Replacing the long-range repulsion in a C₁₁H₁₁ radical with one square by a short-range lower bound

The molecule is C₁₁H₁₁, with the SMILES [CH2]C(=CC=C)C1=CC(C=C)=C1. Its 11 carbons, numbered in that order, have one π orbital each, and the 11 bonds are 1–2–3–4–5, 6–7–8–9–10, 2–6, 6–11 and 8–11. The Hamiltonian is H = −t Σ hᵢⱼ + U Σ nᵢ↑nᵢ↓ + Σ Vᵢⱼ(nᵢ − 1)(nⱼ − 1), where hᵢⱼ = Σσ (c†ᵢσ cⱼσ + h.c.) hops along a bond. Here t = 2.4 eV and U = 11.26 eV. The geometry is idealized as flat, with bonds of 1.4 Å, regular rings, radial bonds from the rings and 120° angles in the chains; 6–2–3–4, 1–2–6–11, 2–3–4–5 and 11–8–9–10 are trans. The last sum has each pair of atoms once. At r Å apart, Vᵢⱼ is Ohno's form U/√(1 + (Ur/14.4)²) rounded to 0.01 eV, which at the shortest distances gives 7.59 eV at 1.40 Å, 6.11 eV at 1.98 Å and 5.25 eV at 2.425 Å.

E₀ is the lowest energy of this finite Pariser–Parr–Pople model with 11 π electrons. How much of the repulsion can a short-range model keep, while staying below it as an operator?

Bounds are rounded outwards (lower ones down, upper ones up), and the uniform repulsion W is rounded down. Errors come from the printed numbers.

Up to one-body terms the repulsion is ½Σᵢⱼ Vᵢⱼnᵢnⱼ, with Vᵢᵢ = U. Some of its rows are:
atom 1: 11.26, 7.59, 5.25, 4.68, 3.28, 5.25, 4.30, 3.24, 2.50, 2.28, 3.60
atom 2: 7.59, 11.26, 7.59, 5.25, 3.67, 7.59, 4.99, 3.98, 2.91, 2.50, 4.99
atom 3: 5.25, 7.59, 11.26, 7.59, 5.25, 5.25, 3.60, 3.24, 2.50, 2.13, 4.30
atom 4: 4.68, 5.25, 7.59, 11.26, 7.59, 3.67, 2.79, 2.50, 2.03, 1.79, 3.08
atom 5: 3.28, 3.67, 5.25, 7.59, 11.26, 2.87, 2.27, 2.13, 1.79, 1.58, 2.60
atom 6: 5.25, 7.59, 5.25, 3.67, 2.87, 11.26, 7.59, 6.11, 3.98, 3.24, 7.59

Put xᵢ = nᵢ − 1, so that Σxᵢ = 0; all eigenvalues below are on such neutral vectors. If V − W is positive semidefinite on them, dropping ½x·(V − W)x can only lower the energy. This is Onsager's argument, and it leaves the repulsion W and a one-body potential. The simpler model's ground state, tried in the full H, also gives an upper bound. A uniform on-site W can be as large as V's least eigenvalue, 1.719 eV, whose charge pattern is (0.18, −0.46, 0.24, −0.11, 0.03, 0.52, −0.35, 0.38, −0.17, 0.08, −0.34). With W = 1.71 eV, the dropped term's mean in H's numerical ground state is spread over V's eigenvectors as follows.

eigenvalue v | ⟨x²⟩ along it | ½(v − 1.71)⟨x²⟩
1.719 | 0.5674 | 0.003
2.160 | 0.5660 | 0.127
2.721 | 0.5318 | 0.269
3.422 | 0.4927 | 0.422
4.527 | 0.3564 | 0.502
4.911 | 0.3171 | 0.508
5.888 | 0.2885 | 0.603
8.834 | 0.1371 | 0.488
13.035 | 0.0949 | 0.537
21.001 | 0.0334 | 0.322

A small semidefinite program then chooses, for each of three ranges, a W that is positive semidefinite on neutral vectors and makes that mean nearly least, and V − W ⪰ 0 is checked exactly after rounding. The table has each entry where some W isn't 0.

atom or pair | V | W on-site | W up to one bond | W up to two bonds
1 | 11.26 | 5.39 | 6.03 | 5.84
2 | 11.26 | −0.03 | 3.86 | 5.25
3 | 11.26 | 3.42 | 4.19 | 5.08
4 | 11.26 | 0.78 | 4.29 | 5.96
5 | 11.26 | 5.80 | 6.23 | 8.24
6 | 11.26 | 1.91 | 2.66 | 5.69
7 | 11.26 | 1.36 | 4.59 | 4.15
8 | 11.26 | 1.28 | 3.58 | 6.05
9 | 11.26 | 1.72 | 4.73 | 7.06
10 | 11.26 | 4.53 | 6.48 | 7.96
11 | 11.26 | 2.03 | 3.61 | 4.87
1–2 | 7.59 | 0 | 1.55 | 2.15
2–3 | 7.59 | 0 | 1.22 | 1.94
2–6 | 7.59 | 0 | 0.81 | 2.45
3–4 | 7.59 | 0 | 0.97 | 2.11
4–5 | 7.59 | 0 | 1.96 | 3.63
6–7 | 7.59 | 0 | 0.82 | 1.80
6–11 | 7.59 | 0 | 0.34 | 1.83
7–8 | 7.59 | 0 | 1.13 | 1.68
8–9 | 7.59 | 0 | 1.13 | 3.16
8–11 | 7.59 | 0 | 0.74 | 2.13
9–10 | 7.59 | 0 | 2.17 | 3.97
1–3 | 5.25 | 0 | 0 | 0.25
1–6 | 5.25 | 0 | 0 | 0.98
2–4 | 5.25 | 0 | 0 | 0.28
2–7 | 4.99 | 0 | 0 | 0.14
2–11 | 4.99 | 0 | 0 | 0.24
3–5 | 5.25 | 0 | 0 | 1.05
3–6 | 5.25 | 0 | 0 | 0.64
6–8 | 6.11 | 0 | 0 | 1.08
7–9 | 4.99 | 0 | 0 | 0.01
8–10 | 5.25 | 0 | 0 | 1.52
9–11 | 4.99 | 0 | 0 | 0.55

Each interacting model's energy is certified by Barta's inequality in Lieb's cone of spin-reflection-positive states, in about 3.2 s. The best determinant found gives −20.507 eV, which is 1.100 eV above the last row's upper bound. Errors are measured from that bound, as shares of this correlation energy.

W | largest eigenvalue of V − W | dropped term's mean in H's state | Σ⟨nᵢ↑nᵢ↓⟩ in the simpler model | E₀ ≥ | E₀ ≤ | lower bound's error
none (Hartree) | 21.00 | 6.675 | degenerate | −30.084 | – | 771%
uniform on-site | 19.29 | 3.781 | 2.14 | −26.156 | −20.592 | 414%
on-site | 18.55 | 2.690 | 1.98 | −24.865 | −20.840 | 296%
up to one bond | 13.92 | 1.150 | 1.82 | −22.887 | −21.446 | 116%
up to two bonds | 9.57 | 0.599 | 1.76 | −22.244 | −21.564 | 58%
all of V | 0.00 | 0.000 | 1.69 | −21.608 | −21.607 | –

Cutting V off in the fluctuations x, while keeping the one-body potential, isn't safe. Taking U alone or U and the bonds' Vᵢⱼ as W leaves least eigenvalues of −9.54 and −10.68 eV in V − W, and gives energies of about −12.858 and −30.311 eV, the first of which is above E₀.